A lower bound worked in full for BCO, (3e, 4o)

The model geometry is Cs, with these bond lengths in Å: B–C 1.59; C–O 1.15. Angle: O–C–B 157°. H is the Coulomb Hamiltonian of 3 electrons in the 4 natural orbitals of a ²A′ CASSCF/cc-pVTZ solution, with 8 inner orbitals (8 a′) kept full.

Orbitals (Cs labels; main atomic weights; outer means beyond the valence shells):
1 (a″): π(C–O); O 2p 65%, C 2p 33%
2 (a′): mixed; B 2p 44%, C 2p 37%
3 (a″): π*(C–O); C 2p 62%, O 2p 32%
4 (a″): outer

With E_pq = Σ_σ a†_pσ a_qσ, and leaving out the constant energy of the nuclei and inner orbitals, H = Σ h_pq E_pq + ½ Σ (pq|rs)(E_pq E_rs − δ_qr E_ps). The integrals below, rounded to whole millihartrees (mEh), define this finite model, whose lower bounds say nothing about the continuum. Those not related to them by permutation symmetry are zero.
h₁₁ = −1591, h₂₂ = −1032, h₃₃ = −1129, h₄₄ = −70, h₁₃ = 105, h₁₄ = −148, h₃₄ = −70
(11|11) = 608, (22|22) = 389, (33|33) = 595, (44|44) = 499, (11|22) = 347, (11|33) = 578, (11|44) = 527, (22|33) = 377, (22|44) = 307, (33|44) = 491
(12|12) = 7, (13|13) = 179, (14|14) = 85, (23|23) = 11, (24|24) = 3, (34|34) = 40
(11|13) = −117, (11|14) = 108, (11|34) = −12, (12|23) = 2, (13|14) = −14, (13|22) = 23, (13|33) = −68, (13|34) = 47, (13|44) = −96, (14|22) = 47, (14|33) = 110, (14|34) = −17, (14|44) = 80, (22|34) = 5, (33|34) = −3, (34|44) = −3

Enclose its lowest doublet energy E by a trial state and a certificate short enough to check.

Energy bounds are rounded outwards (lower ones down, upper ones up), and floors on eigenvalues and the certificate's constant are rounded down. Gaps come from the printed energies.

The determinant Φ with occupations |2100⟩ has E₀ = 2h₁₁ + h₂₂ + (11|11) + 2(11|22) − (12|12) = −2919. These orthogonal functions have its spin:
E₃₁²Φ/2, with coupling to Φ (13|13) = 179, lies −2h₁₁ + 2h₃₃ − (11|11) + (33|33) − 2(11|22) + 2(22|33) + (12|12) − (23|23) = 967 above it
E₄₁²Φ/2, with coupling to Φ (14|14) = 85, lies −2h₁₁ + 2h₄₄ − (11|11) + (44|44) − 2(11|22) + 2(22|44) + (12|12) − (24|24) = 2857 above it
On Φ and these, H − E₀ has the lower triangle [0; 179, 967; 85, 40, 2857]. The coefficients 1, −0.18, −0.03 give E ≤ −2919 − 35.2059/1.0333 ≤ −2953.07. Full CI, which is numerically exact, gives E ≤ −2953.128, so the correlation energy E₀ − E is 34.128 mEh.

On 3 electrons, H is a sum over pairs of K = (h + h′)/2 + v, where h and h′ act on the pair's two electrons and v is their repulsion. A doublet has on average 1.5 singlet and 1.5 triplet pairs. Each costs at least K's lowest eigenvalue for its spin (the D condition). The normalized pair 11 has 2×(−1591)/2 + 608 = −983.0, and 12 has (−1591 − 1032)/2 + 347 ± 7. Here are K's blocks, as rounded lower triangles, each with a floor on its eigenvalues that was proved by exact elimination.
Singlet 11, 13, 14, 22, 33, 34, 44: [−983.0; −91.2, −603.0; 48.1, −61.0, −218.5; 7.0, 2.8, 0, −643.0; 179.0, −21.9, 66.5, 11.0, −534.0; −19.8, 83.0, −60.5, 0, −53.7, −68.5; 85.0, −24.0, 8.5, 3.0, 40.0, −53.7, 429.0] ≥ −1062.6
Singlet 12, 23, 24: [−957.5; 77.5, −692.5; −27.0, −30.0, −241.0] ≥ −979.0
Triplet 12, 23, 24: [−971.5; −73.5, −714.5; 27.0, −30.0, −247.0] ≥ −991.5
Triplet 13, 14, 34: [−961.0; −33.0, −388.5; 11.0, −26.5, −148.5] ≥ −963.1
So E ≥ −1.5×1062.6 − 1.5×991.5 ≥ −3081.2, a gap of 375% of the correlation energy.

Holes give the Q condition. The full shell has the Fock elements F₁₁ = −1591 + 608 + 2×347 − 7 + 2×578 − 179 + 2×527 − 85 = 1650, F₂₂ = −1032 + 389 + 2×347 − 7 + 2×377 − 11 + 2×307 − 3 = 1398, F₃₃ = −1129 + 595 + 2×578 − 179 + 2×377 − 11 + 2×491 − 40 = 2128, F₄₄ = −70 + 499 + 2×527 − 85 + 2×307 − 3 + 2×491 − 40 = 2951, F₁₃ = −211, F₁₄ = 307 and F₃₄ = −76, and the energy tr(h + F) = 4305. Its 5 holes have −F for h and the same repulsion, and form 4 singlet and 6 triplet pairs.
Singlet 11, 13, 14, 22, 33, 34, 44: [−217.0; −90.9, −187.5; 44.2, −7.0, −538.3; 7.0, 2.8, 0, −310.0; 179.0, −21.6, 66.5, 11.0, −469.0; −19.8, 80.3, −60.3, 0, 22.6, −738.8; 85.0, −24.0, 4.6, 3.0, 40.0, 22.6, −976.5] ≥ −989.6
Singlet 12, 23, 24: [−408.0; 77.8, −493.5; −29.8, 24.0, −777.3] ≥ −783.1
Triplet 12, 23, 24: [−422.0; −73.8, −515.5; 29.8, 24.0, −783.3] ≥ −789.2
Triplet 13, 14, 34: [−545.5; 21.0, −708.3; 13.8, −26.3, −818.8] ≥ −826.0
So E ≥ 4305 − 4×989.6 − 6×826.0 = −4609.4, a gap of 4853%.

Subtracting squares first does better. Let γ_pq = ⟨E_pq⟩ and Γ_pq,rs = Σ_στ ⟨a†_pσ a†_qτ a_sτ a_rσ⟩ = Γ_qp,sr = Γ_rs,pq in a real state, so that ⟨H⟩ = Σ h_pq γ_pq + ½ Σ (pr|qs) Γ_pq,rs. ‖B‖² is ⟨B†B⟩ summed over any spin components, P†_pq = a†_p↑a†_q↓ + a†_q↑a†_p↓ (one term if p = q), and σ_pq = a†_p σ a_q with Pauli's matrices.
s₁ = ‖σ₁₁ + 0.07σ₁₄‖² = 3γ₁₁ + 0.0147γ₄₄ + 0.42γ₁₄ − 3Γ₁₁,₁₁ − 0.0098Γ₁₄,₁₄ − 0.0049Γ₁₄,₄₁ − 0.42Γ₁₁,₁₄
s₂ = ‖P†₁₁ − 0.25P†₁₃ + 0.18P†₃₃ + 0.03P†₄₄‖² = 1.1583 − 1.0625γ₁₁ − 0.0949γ₃₃ − 0.0009γ₄₄ + 0.59γ₁₃ + 0.5Γ₁₁,₁₁ + 0.0625Γ₁₃,₁₃ + 0.0625Γ₁₃,₃₁ + 0.0162Γ₃₃,₃₃ + 0.00045Γ₄₄,₄₄ − 0.5Γ₁₁,₁₃ + 0.18Γ₁₁,₃₃ + 0.03Γ₁₁,₄₄ − 0.09Γ₁₃,₃₃ − 0.015Γ₁₃,₄₄ + 0.0054Γ₃₃,₄₄
s₃ = ‖σ₁₃ − 0.18σ₃₁ − 0.02σ₂₂‖² = 0.0972γ₁₁ + 0.0012γ₂₂ + 3γ₃₃ − 2.0648Γ₁₃,₁₃ − 1.0324Γ₁₃,₃₁ − 0.0012Γ₂₂,₂₂ + 1.08Γ₁₁,₃₃ + 0.0656Γ₁₂,₂₃ + 0.0328Γ₁₂,₃₂
s₄ = ‖σ₁₄ − 0.07σ₁₁ − 0.03σ₄₁‖² = 0.0174γ₁₁ + 3γ₄₄ − 0.42γ₁₄ − 0.0147Γ₁₁,₁₁ − 2.0018Γ₁₄,₁₄ − 1.0009Γ₁₄,₄₁ + 0.4074Γ₁₁,₁₄ + 0.18Γ₁₁,₄₄
s₅ = ‖E₁₃ − 0.88E₁₄ + 0.19E₃₁‖² = 0.0361γ₁₁ + γ₃₃ + 0.7744γ₄₄ − 1.76γ₃₄ + 1.0361Γ₁₃,₃₁ + 0.7744Γ₁₄,₄₁ + 0.38Γ₁₁,₃₃ − 0.3344Γ₁₁,₃₄ − 1.76Γ₁₃,₄₁

In ⟨H⟩ − 58.1s₁ − 505s₂ − 51.9s₃ − 320.8s₄ − 53.6s₅, these coefficients change:
constant: −1.1583×505 ≥ −584.95
γ₁₁: −1591 − 3×58.1 + 1.0625×505 − 0.0972×51.9 − 0.0174×320.8 − 0.0361×53.6 ≈ −1241.3
γ₂₂: −1032 − 0.0012×51.9 ≈ −1032.06
γ₃₃: −1129 + 0.0949×505 − 3×51.9 − 53.6 ≈ −1290.38
γ₄₄: −70 − 0.0147×58.1 + 0.0009×505 − 3×320.8 − 0.7744×53.6 ≈ −1074.31
γ₁₃: 210 − 0.59×505 = −87.95
γ₁₄: −296 − 0.42×58.1 + 0.42×320.8 ≈ −185.67
γ₃₄: −140 + 1.76×53.6 ≈ −45.66
Γ₁₁,₁₁: 304 + 3×58.1 − 0.5×505 + 0.0147×320.8 ≈ 230.52
Γ₁₃,₁₃: 578 − 0.0625×505 + 2.0648×51.9 ≈ 653.6
Γ₁₃,₃₁: 179 − 0.0625×505 + 1.0324×51.9 − 1.0361×53.6 ≈ 145.48
Γ₁₄,₁₄: 527 + 0.0098×58.1 + 2.0018×320.8 ≈ 1169.75
Γ₁₄,₄₁: 85 + 0.0049×58.1 + 1.0009×320.8 − 0.7744×53.6 ≈ 364.87
Γ₂₂,₂₂: 194.5 + 0.0012×51.9 ≈ 194.56
Γ₃₃,₃₃: 297.5 − 0.0162×505 ≈ 289.32
Γ₄₄,₄₄: 249.5 − 0.00045×505 ≈ 249.27
Γ₁₁,₁₃: −234 + 0.5×505 = 18.5
Γ₁₁,₁₄: 216 + 0.42×58.1 − 0.4074×320.8 ≈ 109.71
Γ₁₁,₃₃: 179 − 0.18×505 − 1.08×51.9 − 0.38×53.6 = 11.68
Γ₁₁,₃₄: −28 + 0.3344×53.6 ≈ −10.08
Γ₁₁,₄₄: 85 − 0.03×505 − 0.18×320.8 ≈ 12.11
Γ₁₂,₂₃: 4 − 0.0656×51.9 ≈ 0.6
Γ₁₂,₃₂: 46 − 0.0328×51.9 ≈ 44.3
Γ₁₃,₃₃: −136 + 0.09×505 = −90.55
Γ₁₃,₄₁: −28 + 1.76×53.6 ≈ 66.34
Γ₁₃,₄₄: −34 + 0.015×505 ≈ −26.43
Γ₃₃,₄₄: 40 − 0.0054×505 ≈ 37.27
Sharing each, unrounded, among its equal moments gives new integrals, and a new K.
Singlet 11, 13, 14, 22, 33, 34, 44: [−780.27; −18.01, −466.75; 11.93, 9.75, 376.81; 7.00, 2.83, 0, −642.94; 11.68, −95.12, 66.47, 11.00, −711.74; −7.12, 110.58, −134.99, 0, −20.39, −651.34; 12.11, −18.69, 47.49, 3.00, 37.27, −20.39, −575.76] ≥ −782.71
Singlet 12, 23, 24: [−782.68; 0.46, −773.22; 0.58, −6.42, −743.18] ≥ −782.73
Triplet 12, 23, 24: [−796.68; 0.14, −795.22; −0.58, −6.42, −749.18] ≥ −796.70
Triplet 13, 14, 34: [−757.72; −56.58, −352.92; −16.58, −100.99, −731.34] ≥ −789.97
So E ≥ −584.95 − 1.5×782.73 − 1.5×796.70 ≥ −2954.10, a gap of 2.8%, and with the short trial state −2954.10 ≤ E ≤ −2953.07.

What each square buys, with the weights optimized afresh each time:
square | E ≥ with those up to it | E ≥ with all but it
s₁ | −3045.8 | −3065.4
s₂ | −2972.7 | −3042.4
s₃ | −2962.6 | −2960.7
s₄ | −2955.3 | −2962.6
s₅ | −2954.1 | −2955.3

A semidefinite program over all squares of aa, a†a† and a†a (DQG) certifies −2953.189 (a gap of 0.18%, in 0.07 s). Adding T1 and T2′, the sums of two squares of cubic operators whose three-electron terms cancel, gives −2953.129 (exact but for rounding).